Beyond T2 with three-electron density matrices: cyanic acid (HOCN) with C–N at 1.4 Å, (8e, 7o)

The model geometry is planar Cs, with these bond lengths in Å: C–O 1.29; C–N 1.16; O–H 0.96. Angles: O–C–N 180°, H–O–C 112°. From there C–N is set to 1.4 Å, the pieces moving rigidly. H is the Coulomb Hamiltonian of 8 electrons in the 7 natural orbitals of a ¹A′ CASSCF/cc-pVDZ solution, with 7 inner orbitals (6 a′, 1 a″) kept full. This finite model is defined by its integrals in double precision, and its lower bounds say nothing about the continuum.

Orbitals (Cs labels; main atomic weights):
1 (a′): on N; N 2s 87%
2 (a′): σ(C–N); N 2p 55%, C 2s 27%
3 (a″): π(C–N); N 2p 61%, C 2p 37%
4 (a′): in-plane π(C–N); N 2p 56%, C 2p 43%
5 (a′): in-plane π*(C–N); C 2p 52%, N 2p 44%
6 (a″): π*(C–N); C 2p 54%, N 2p 39%
7 (a′): σ*(C–N); N 2p 41%, C 2s 38%

The determinant Φ with occupations |2222000⟩ lies at −167.6256 hartree. E is H's lowest singlet eigenvalue, in millihartree (mEh) from there, and −E will be called the correlation energy. How much of the gap that the two-electron conditions leave do the four three-electron conditions close, and which of them matter?

Energy bounds are rounded outwards (lower ones down, upper ones up). The gaps and percentages that follow come from the printed numbers, except the last sentence's shares, which are rounded to add up to 100%.

⟨H⟩ is linear in the one- and two-electron density matrices (the moments), so its minimum under conditions that every state obeys is a lower bound, here certified in interval arithmetic. The minimizing moments are called the optimum. With annihilators a, occupations n = a†a and their total N, ⟨B†B⟩ ≥ 0 for any linear combination B of monomials aa (D), a†a† (Q) or a†a (G). For aaa (T1) or a†aa (T2), the three-electron terms cancel in ⟨B†B + BB†⟩ ≥ 0. The moments are spin-invariant, and obey the sum rules ⟨X(N − 8)⟩ = ⟨XS_z⟩ = 0 for X = 1 or a†a.

Full CI (260 ¹A′ functions) gives a state Ψ with the leading weights |2222000⟩ 0.881, |2220200⟩ 0.026, |2211110⟩ 0.026, |2202020⟩ 0.022, |2121101⟩ 0.013, |2112011⟩ 0.013. Ψ proves E ≤ −175.7940 and is numerically exact, so a lower bound's gap to that is its own slack. With two-electron moments alone:
conditions | E ≥ | gap | gap over −E | seconds
DQG | −188.05 | 12.256 | 7.0% | 0.2
DQG+T1 | −184.22 | 8.426 | 4.8% | 0.3
DQG+T1+T2 | −177.669 | 1.875 | 1.1% | 1.3

T1 and T2 each ask only that a sum of two squares be positive. With three-electron moments as further unknowns, each square can be held positive alone: ⟨B†B⟩ ≥ 0 for B of type aaa (D3) and a†a†a† (Q3), which add up to T1, and a†aa (E3) and a†a†a (F3), which add up to T2. The sum rules, now also with X = a†a†aa, tie the 56 electron triples to the 28 pairs. The unknowns grow from 365 to 3,903, and the new conditions are matrices of these sizes, by spatial symmetry.
operators | a′ | a″
D3, Q3, spin 1/2 | 60 | 52
D3, Q3, spin 3/2 | 15 | 20
E3, F3, spin 1/2 | 185 | 158
E3, F3, spin 3/2 | 75 | 72

Each line below adds some of them to DQG+T1+T2. An eigenvalue is the least value of a condition's mean square over B with coefficients of norm 1, and the last column has those below −10⁻⁵ of the conditions left out, at the optimum found. That optimum is uncertified. Its three-electron moments do not enter ⟨H⟩ and need not be unique, so one violated inequality can sometimes be mended at no cost, even where the whole condition cannot.
added | E ≥ | gap over −E | share of the DQG+T1+T2 gap closed | seconds | eigenvalues
D3 and Q3 | −177.668 | 1.1% | 0.1% | 55 | E3 −0.0084, F3 −0.0084
E3 | −176.248 | 0.26% | 76% | 52 | Q3 −0.00064, F3 −0.0012
F3 | −176.015 | 0.13% | 88% | 93 | D3 −0.00024, Q3 −0.00002, E3 −0.00068
E3 and F3 | −175.9272 | 0.076% | 93% | 121 | Q3 −0.00001
all four | −175.9261 | 0.075% | 93% | 140 | –

With D3 and Q3, the optimum violates E3, for example on orbitals 2 [σ(C–N)], 6 [π*(C–N)] and 7 [σ*(C–N)]. Take B₁ = a†₇↓a₆↑a₂↑ and B₂ = a†₂↓a₇↑a₆↑.
rounded mean of | Ψ | optimum
B₁†B₁ = n₂↑n₆↑(1−n₇↓) = n₂↑n₆↑ − n₂↑n₆↑n₇↓ | 0.03829 | 0.04065
B₂†B₂ = (1−n₂↓)n₆↑n₇↑ | 0.00099 | 0.00079
B₁†B₂ = n₆↑a†₂↑a†₂↓a₇↓a₇↑ | −0.00572 | −0.00617
In the last column the cross term's size exceeds the Cauchy–Schwarz limit √(0.04065×0.00079) = 0.00567. For B = B₁ + 6B₂, ⟨B†B⟩ = 0.04065 + 36×0.00079 − 12×0.00617 = −0.00495, against 0.00529 in Ψ. T2 lets this pass, because the optimum's ⟨BB†⟩ is about 32, which makes up for it. Imposing this 2×2 block alone gains next to nothing.

With E3, the optimum violates F3, for example on orbitals 1 [on N], 3 [π(C–N)] and 4 [in-plane π(C–N)]. Take B₁ = a†₁↑a†₃↓a₄↓ and B₂ = a†₁↑a†₄↑a₃↑.
rounded mean of | Ψ | optimum
B₁†B₁ = (1−n₁↑)(1−n₃↓)n₄↓ = n₄↓ − n₁↑n₄↓ − n₃↓n₄↓ + n₁↑n₃↓n₄↓ | 0.00030 | 0.00034
B₂†B₂ = (1−n₁↑)n₃↑(1−n₄↑) | 0.00015 | 0.00015
B₁†B₂ = (1−n₁↑)a†₄↑a†₄↓a₃↓a₃↑ | 0.00002 | 0.00029
In the last column the cross term's size exceeds the Cauchy–Schwarz limit √(0.00034×0.00015) = 0.00023. For B = B₁ − B₂, ⟨B†B⟩ = 0.00034 + 0.00015 − 2×0.00029 = −0.00009, against 0.00041 in Ψ. T2 lets this pass, because the optimum's ⟨BB†⟩ is about 0.077, which makes up for it. Imposing this 2×2 block alone gains next to nothing.

The optima can be compared with Ψ. In this selection, n with no arrow counts both spins, and S is an orbital's spin.
rounded mean of | Ψ | all four | DQG+T1+T2 | DQG
n₁ | 1.993 | 1.993 | 1.993 | 1.989
n₂ | 1.954 | 1.954 | 1.953 | 1.948
n₃ | 1.904 | 1.904 | 1.900 | 1.892
n₄ | 1.895 | 1.895 | 1.891 | 1.882
n₅ | 0.109 | 0.109 | 0.112 | 0.125
n₆ | 0.099 | 0.099 | 0.103 | 0.113
n₇ | 0.046 | 0.046 | 0.047 | 0.052
a†₅↑a†₅↓a₄↓a₄↑ | −0.165 | −0.165 | −0.167 | −0.174
a†₆↑a†₆↓a₃↓a₃↑ | −0.153 | −0.153 | −0.155 | −0.158
a†₇↑a†₇↓a₂↓a₂↑ | −0.074 | −0.074 | −0.075 | −0.072
S₃·S₆ | −0.021 | −0.021 | −0.020 | −0.020
S₄·S₅ | −0.021 | −0.021 | −0.020 | −0.019

So −175.9261 ≤ E ≤ −175.7940. The three-electron conditions divide the gap by about 1.875/0.1321 = 14, for 108 times the run time. What is left is the sum of the certificate's squares in Ψ. In the one found, before rounding, F3 holds 70%, E3 holds 29% and the others 1%.